A donor in a prolate valley and a magnetic field

The masses along x, y and z are 1, 1 and 10. In effective atomic units H = ½(p_x + A_x)² + ½(p_y + A_y)² + 0.05p_z² − 1/r, with A = 0.25(−y, x, 0) for a field B = 0.5. Enclose E, the second level with L_z = m = −1 and odd parity under z → −z, in the 3D continuum.

Bounds are rounded outwards (lower ones down, upper ones up), and each ε up to which W ≥ 0 is proved is rounded down. Gaps and percentages come from the printed numbers.

Without the attraction the spectrum starts at E₀ = 0.25, the lowest Landau level.

Lowering every inverse mass to 0.1 and dropping the harmonic term leaves a Coulomb level with n = 4, so E ≥ −1/(2·0.1·4²) − 0.25 ≥ −0.5625.

To prove E ≥ ε, show that H − ε has at most one negative eigenvalue. For a share t of the kinetic energy, write H − ε = [t(p² + λ²)/2 − 1/r] + W. The bracket is diagonal in the Sturmians, which are Coulomb functions with the common exponent λ and ⟨1/r⟩ = 1. Its entries are tλn − 1, with n = radial nodes + ℓ + 1, so only the first few are negative. W is a sum of squares ‖Xψ‖². Projecting each Xψ on a few Sturmians can only lower it, and leaves a finite matrix (Bazley–Fox).

Take t = 0.1, λ = 2.1 and ε = −0.0206, so that W = 0.45|p_x − ip_y − 0.25i(x − iy)|² + 0.003125(x² + y²) + 0.0001 in this sector, where |X|² means X†X. Drop the last term, which is positive. Let c₁ to c₈ be ψ's coefficients on (nℓ) = 3d, 4d, 5d, 5g, 6d, 6g, 7d, 7g. The bracket is nonnegative on all others, and on these it gives
  −0.37c₁² − 0.16c₂² + 0.05c₃² + 0.05c₄² + 0.26c₅² + 0.26c₆² + 0.47c₇² + 0.47c₈².
Projected on n ≤ 5, the term in |p_x − ip_y − 0.25i(x − iy)|² adds
  1.005(c₁ + 0.6841c₂ − 0.2247c₃ + 0.7845c₄ − 0.2627c₅ + 0.3102c₆ + 0.02849c₇ − 0.03522c₈)²
  + 0.5711(c₂ + 0.7677c₃ − 0.3162c₄ − 0.9290c₅ + 1.145c₆ + 0.08768c₇ − 0.1084c₈)².
The term in x² + y² adds
  0.008098(c₁ − (√6/2)c₂ + (√21/7)c₃ − (5√14/28)c₄ − (√14/28)c₅ + (√35/28)c₆)²
  + 0.01215(c₂ − (3√14/7)c₃ + (5√21/63)c₄ + (3√21/14)c₅ − 0.7476c₆ − (√21/21)c₇ + 0.2697c₈)²
  + 0.005264(c₃ − (31√6/52)c₅ + (3√6/13)c₇)²
  + 0.006093(c₄ − (7√10/26)c₆ + (2√55/65)c₈)²
  + 0.001226(c₅ − (2/3)c₇)²
  + 0.003926(c₆ − (√22/11)c₈)².
The sum has the diagonal 0.643, 0.906, 0.477, 0.737, 0.847, 1.12, 0.478, 0.480. Eliminating c₈ down to c₁ gives the pivots 0.480, 0.478, 1.10, 0.410, 0.736, 0.117, 0.016, −0.437. With only one negative pivot, E ≥ −0.0206.

Now every square is projected on n ≤ N + 1 and ℓ ≤ max ℓ + 1. The upper bound is Rayleigh–Ritz's on n ≤ N, with its own λ, and both are checked in interval arithmetic.
N | max ℓ | functions | λ | t | lower | upper | gap/binding | seconds, given λ
4 | 3 | 2 | 2.1 | 0.098 | −0.017 | 0.36 | 1.7 | 0.1
5 | 4 | 4 | 2.1 | 0.086 | 0.015 | 0.058 | 0.20 | 0.1
7 | 6 | 9 | 2.5 | 0.06 | 0.0300 | 0.0382 | 0.038 | 0.09
9 | 8 | 16 | 2.5 | 0.06 | 0.03142 | 0.03261 | 0.0054 | 0.09
12 | 11 | 30 | 3 | 0.043 | 0.031612 | 0.03176 | 6.8e-4 | 0.1
16 | 15 | 56 | 3 | 0.043 | 0.03163644 | 0.0316397 | 1.5e-5 | 0.1
22 | 19 | 108 | 4 | 0.025 | 0.031637079 | 0.031637146 | 3.1e-7 | 0.1
The binding energy obeys 0.218362854 ≤ E₀ − E ≤ 0.218362921, and relative gaps use its lower end. The earlier lower bounds fall short of the best upper one by 272% (heaviest mass) and 24% (the worked projection).

At N = 16 and ε = 0.03163644, W = 0.4785|p_x − ip_y − 0.25i(x − iy)|² + 0.00134375(x² + y²) + 0.0285p_z² + 0.00336356. Without the term in |p_x − ip_y − 0.25i(x − iy)|², the bound is −0.27; without x² + y², the bound is 0.0222; without p_z², the bound is −0.029.

Keeping only the lowest angular momenta, at N = 16 and the same λ, with t searched afresh:
max ℓ | its weight in ψ at N = 22 (uncertified) | lower | upper
2 | 0.5831 | −0.044 | 0.28
4 | 0.3555 | 0.016 | 0.046
6 | 0.0538 | 0.0301 | 0.0355
8 | 0.0068 | 0.03145 | 0.03236
10 | 7.6e-4 | 0.031613 | 0.03176

At N = 16 and λ = 3, a small t leaves more Sturmians with tλn < 1, and a large t makes W ≥ 0 fail sooner:
t | 1/(tλ) | W ≥ 0 is proved up to ε = | lower
0.004 | 83.3 | 0.2300 | none found
0.01 | 33.3 | 0.2000 | none found
0.02 | 16.7 | 0.1500 | 0.03163625
0.043 | 7.75 | 0.0350 | 0.03163644
0.071 | 4.69 | −0.1050 | −0.106

The best Ritz function's moments (uncertified) are ⟨1/r⟩ ≈ 0.301, ⟨x² + y²⟩ ≈ 6.92, ⟨z²⟩ ≈ 8.15, ⟨p_x² + p_y²⟩ ≈ 0.589 and ⟨p_z²⟩ ≈ 1.45.

Other levels, bounded the same way:
sector | level | lower | upper | level − E ≥ | ≤
m = 0, even in z | 1 | −0.89480 | −0.89478 | −0.92644 | −0.92641
m = 0, odd in z | 1 | −0.32968 | −0.32966 | −0.36132 | −0.36129
m = −1, even in z | 1 | −0.19484 | −0.19478 | −0.22648 | −0.22641
m = −1, odd in z | 1 | −0.08187 | −0.08186 | −0.11351 | −0.11349

Varying B:
B | E₀ | binding at least | at most
0.15 | 0.075 | 0.15082 | 0.15083
0.35 | 0.175 | 0.19547 | 0.19548
0.5 | 0.25 | 0.21836 | 0.21837
0.7 | 0.35 | 0.24223 | 0.24224